Stretching zero-point energy of (bromomethyl)germane

Consider the 7 bonds of (bromomethyl)germane (SMILES [GeH3][CH2]Br), leaving out all other motion: 1 is C–Br (1.967 Å, a = 1.55 Å⁻¹); 2 is C–Ge (1.978 Å, a = 1.47 Å⁻¹); 3 and 4 are C–H (1.098 Å, a = 1.95 Å⁻¹); 5 and 6 are Ge–H (1.539 Å, a = 1.45 Å⁻¹); 7 is Ge–H (1.546 Å, a = 1.45 Å⁻¹). With Δrᵢ a bond's extension and aᵢ its Morse parameter, let xᵢ = aᵢΔrᵢ ∈ ℝ, pᵢ = −i∂/∂xᵢ and yᵢ = 1 − exp(−xᵢ). Wilson's kinetic matrix and B3LYP/def2-SVP force constants, rounded and without couplings under 0.4%, give symmetric matrices g and f. In cm⁻¹, H = p·gp + y·fy, with

p·gp = 3.89p₁² + 3.53p₂² + 68.9(p₃² + p₄²) + 35.6(p₅² + p₆² + p₇²) − 2.4(p₁p₂ + p₁p₃ + p₁p₄) − 2.9(p₂p₃ + p₂p₄) − 0.32(p₂p₅ + p₂p₆ + p₅p₇ + p₆p₇) − 0.31p₂p₇ − 3.5p₃p₄ − 0.33p₅p₆,
y·fy = 27600y₁² + 29500y₂² + 35800(y₃² + y₄²) + 32500(y₅² + y₆²) + 31500y₇² + 2300y₁y₂ + 460(y₁y₃ + y₁y₄) + 270y₁y₇ + 380(y₂y₃ + y₂y₄) + 430(y₂y₅ + y₂y₆) + 680y₂y₇.

Bound its lowest eigenvalue E. All claims are about this model, not about experiment.

Bounds, including any figure marked "at least", are rounded outwards (lower ones down, upper ones up); within lower bounds, ε and d·η/2 are rounded up, and the bonds' energies down. The percentages below come from the printed numbers.

Uncoupled, each bond would be a Morse oscillator with energy √(gᵢᵢfᵢᵢ) − gᵢᵢ/4, in all 326.692 + 321.817 + 2·1553.323 + 2·1066.739 + 1050.062 = 6938.695. Since |2gᵢⱼpᵢpⱼ| ≤ ε(gᵢᵢpᵢ² + gⱼⱼpⱼ²) for ε = |gᵢⱼ|/√(gᵢᵢgⱼⱼ), and likewise for f, paying for the cross terms leaves the shares (0.528, 0.446, 0.807, 0.807, 0.975, 0.975, 0.976) of the gᵢᵢ and (0.938, 0.921, 0.986, 0.986, 0.993, 0.993, 0.983) of the fᵢᵢ. So E ≥ 230.08 + 206.42 + 2·1387.06 + 2·1049.7 + 1028.56 = 6338.58, and with one quantum in bond 2 the next level is at least 6749.08.

Completing a square with any vector field F(x) gives p·gp ≥ div F − F·g⁻¹F. Take F = N(y − η) for a matrix N with diagonal d, so that div F = Σdᵢ(1 − yᵢ), and put η = f⁻¹d/2. What remains is a quadratic form, and

E ≥ tr N − d·η/2 whenever f − Nᵀg⁻¹N ⪰ 0.

For N = diag(216, 196.7, 1474.5, 1474.5, 1066.5, 1066.5, 1052) that matrix has the pivots 13900, 16000, 2630, 440, 445, 302, 2.93, and E ≥ 6546.7 − 57.17. The choice N = √(gf) makes the matrix vanish. Its trace is half the sum of the harmonic frequencies 533.4, 733.0, 2116.3, 2147.8, 2156.3, 3101.6, 3180.7, which before their rounding is at least 6984.540. It has d = (320.16, 314.19, 1570.01, 1570.01, 1075.62, 1075.62, 1058.94) and η = (0.00517, 0.00441, 0.0219, 0.0219, 0.0165, 0.0165, 0.0167), whose unrounded values give d·η/2 ≤ 62.489.

From above, take the product of exp(−bᵢ(1 − mᵢ)xᵢ + bᵢyᵢ), with b = (84.23, 91.42, 22.79, 22.79, 30.21, 30.21, 29.75) and means ⟨y⟩ = m = (0.0053, 0.00455, 0.0219, 0.0219, 0.0165, 0.0165, 0.0167). Its energy is 3437.86 (kinetic) + 3438.66 (variances) + 62.59 (m·fm). Ritz's method multiplies it by polynomials in y. Each distance below is to the best opposite bound, 6922.051 or 6922.094, relative to the anharmonic correction 62.489.

method | bound | distance | time
N diagonal | ≥ 6489.53 | 692% | 30 ms
N on bonds that meet (31 entries) | ≥ 6921.21 | 1.4% | 50 ms
N full (49 entries) | ≥ 6922.051 | 0.069% | 30 ms
degree 0 (1 function) | ≤ 6939.2 | 27% | 60 ms
degree 2 (36 functions) | ≤ 6922.66 | 0.97% | 50 ms
degree 4 (330 functions) | ≤ 6922.113 | 0.099% | 60 ms
degree 6 (1716 functions) | ≤ 6922.094 | 0.069% | 100 ms
degree 8 (6435 functions) | ≤ 6922.094 | 0.069% | 300 ms

Temple's inequality cannot start, since 6749.08 is 173 below the trial energy. So 6922.051 ≤ E ≤ 6922.094 for (bromomethyl)germane, and the uncoupled value is too high by at least 16.

Forcing some entries of N to zero, and maximizing its trace again, shows what the 5 kinds of pair with the largest |NᵢⱼNⱼᵢ| are worth; the loss is the fall in the lower bound. Couplings are relative to the geometric mean of the diagonal, and the correlation of the y's is the Ritz state's.

pairs | bonds | in g | in f | correlation | loss
(1,2) | C–Br, C–Ge | −0.324 | 0.040 | −0.193 | 97
(2,3) (2,4) | C–Ge, C–H | −0.093 | 0.006 | −0.038 | 86
(3,4) | C–H, C–H | −0.025 | 0 | −0.013 | 39
(1,3) (1,4) | C–Br, C–H | −0.073 | 0.007 | −0.032 | 65
(2,7) | C–Ge, Ge–H | −0.014 | 0.011 | −0.010 | <0.3

For other masses, recalculate the full N, and the Ritz value at degree 8 with b and m adapted to the new g. A deuteron on bond 3 makes g₃₃ = 37.12 and 6510.002 ≤ E ≤ 6510.050. A deuteron on bond 5 makes g₅₅ = 18.03 and 6616.250 ≤ E ≤ 6616.292. A deuteron on bond 7 makes g₇₇ = 18.03 and 6621.045 ≤ E ≤ 6621.086. In this model deuterium therefore prefers bond 3 (C–H), by at least 100 cm⁻¹.

Gaps and ratios use the printed bounds unless stated. Intermediate decimals and uncertified values are each rounded from full precision. The final lower bound is that of the full N, kept to eight decimals.